A donor at the edge of a square quantum well in a magnetic field

An electron between hard walls at z = 0 and 1 has H = ½(p + A)² − 1/r, with r measured from z = 0 on the axis, and A = (−y, x), in effective atomic units. In the continuum, enclose E, the lowest level with L_z = 0, measured from ½π² + 1.

Bounds are rounded outwards (lower ones down, upper ones up), with the costs Δ rounded down, and θ and the lowest K up. Percentages come from the printed bounds, and the one after “at most” is rounded up.

With ρ the distance in the plane, 1/r ≤ 1/ρ, and dropping the diamagnetic term gives the two-dimensional level n = 1/2, E ≥ −2 − 1, the last term being B(L_z − 1)/2.

Subband n is sin(nπz). The next six subbands, 2, 3, 4, 5, 6 and 7, cost 3, 8, 15, 24, 35 and 48 times ½π² more than the lowest, or at least Δ = 14.8, 39.4, 74, 118, 172 and 236. Hydrogen's ground state and the diamagnetic inequality give ⟨1/r⟩ ≤ √(2⟨K⟩) for the whole kinetic energy K. The ratio of that bound to K's excess over the threshold falls as K grows. So in the higher subbands it is greatest at their lowest K, about 20.8, where it's √41.6/14.8 ≤ θ = 0.44. So 0.56Δ is left after the attraction. Let V(ρ) be the elements of 1/r from the lowest subband, with V₁ the diagonal one. Keeping that subband alone, the planar well of depth V₁ bounds E from above. Completing a square with each higher subband's remaining cost gives the deeper well W = V₁ + ΣV²/(0.56Δ), which bounds it from below. The table shows three of the V. Its W sums five, unrounded, and charges the rest of the variance to the sixth Δ.
ρ | 1/ρ | V₁ | V to 2 | V to 3 | V to 4 | variance of 1/r | W | 0.51/ρ + 0.3 + 0.5ρ²
0.04 | 25.0 | 2.40 | 1.1 | 0.60 | 0.43 | 2.0 | 2.57 | 13.1
0.06 | 16.7 | 2.36 | 1.0 | 0.54 | 0.37 | 1.7 | 2.51 | 8.80
0.09 | 11.1 | 2.30 | 0.96 | 0.46 | 0.29 | 1.3 | 2.43 | 5.97
0.1 | 10.0 | 2.28 | 0.94 | 0.43 | 0.27 | 1.2 | 2.40 | 5.41
0.2 | 5.00 | 2.04 | 0.67 | 0.22 | 0.11 | 0.51 | 2.10 | 2.87
0.3 | 3.33 | 1.81 | 0.47 | 0.10 | 0.043 | 0.24 | 1.84 | 2.05
0.5 | 2.00 | 1.43 | 0.24 | 0.016 | 0.0099 | 0.059 | 1.44 | 1.45
0.8 | 1.25 | 1.06 | 0.10 | −0.0053 | 0.0037 | 0.010 | 1.06 | 1.26
1 | 1.00 | 0.889 | 0.061 | −0.0059 | 0.0026 | 0.0037 | 0.890 | 1.31
2 | 0.500 | 0.484 | 0.010 | −0.0018 | 6.6e-4 | 1.0e-4 | 0.484 | 2.56
The last column is proved to exceed W, so E ≥ −1 − 0.3 − 0.51²/(2·0.5²) ≥ −1.83. The mean squared separation along z is 1·(1/3 − 0.5/π²) ≈ 0.2827, so far out V₁ ≈ 1/ρ − 0.141/ρ³.

Fine staircases put V₁'s level between −1.1855 and −1.1811, so E ≤ −1.1811. All the V² add up to the variance of 1/r in the lowest subband, so W's sum can stop after a few terms, with the remainder charged to the next Δ:
terms | next Δ | lower | gap/binding | seconds
0 | 14.8 | −1.1998 | 1.6% | 0.5
1 | 39.4 | −1.1984 | 1.5% | 0.5
2 | 74 | −1.1983 | 1.5% | 0.5
3 | 118 | −1.1983 | 1.5% | 0.6
5 | 236 | −1.1982 | 1.4% | 0.6
So one subband misses at most 1.5% of the binding energy, which is taken at the upper bound. The staircases' own error is 26% of the last gap.

The one-subband state has ⟨ρ⟩ ≈ 0.742 and ⟨V₁⟩ ≈ 1.25, and ⟨V²⟩/Δ is 0.099/14.8 ≈ 0.0067 for 2, 0.011/39.4 ≈ 2.8e-4 for 3, 0.0040/74 ≈ 5.4e-5 for 4, 0.0014/118 ≈ 1.2e-5 for 5 and 7.2e-4/172 ≈ 4.2e-6 for 6 (uncertified).

Scaling the whole geometry, with each E measured from its own subband:
width | θ | lower | upper | gap/binding
0.3 | 0.13 | −1.83951 | −1.83540 | 0.22%
0.6 | 0.26 | −1.47348 | −1.46526 | 0.56%
0.8 | 0.35 | −1.3173 | −1.3052 | 0.93%
1 | 0.44 | −1.1982 | −1.1811 | 1.4%
1.2 | 0.54 | −1.1055 | −1.0806 | 2.3%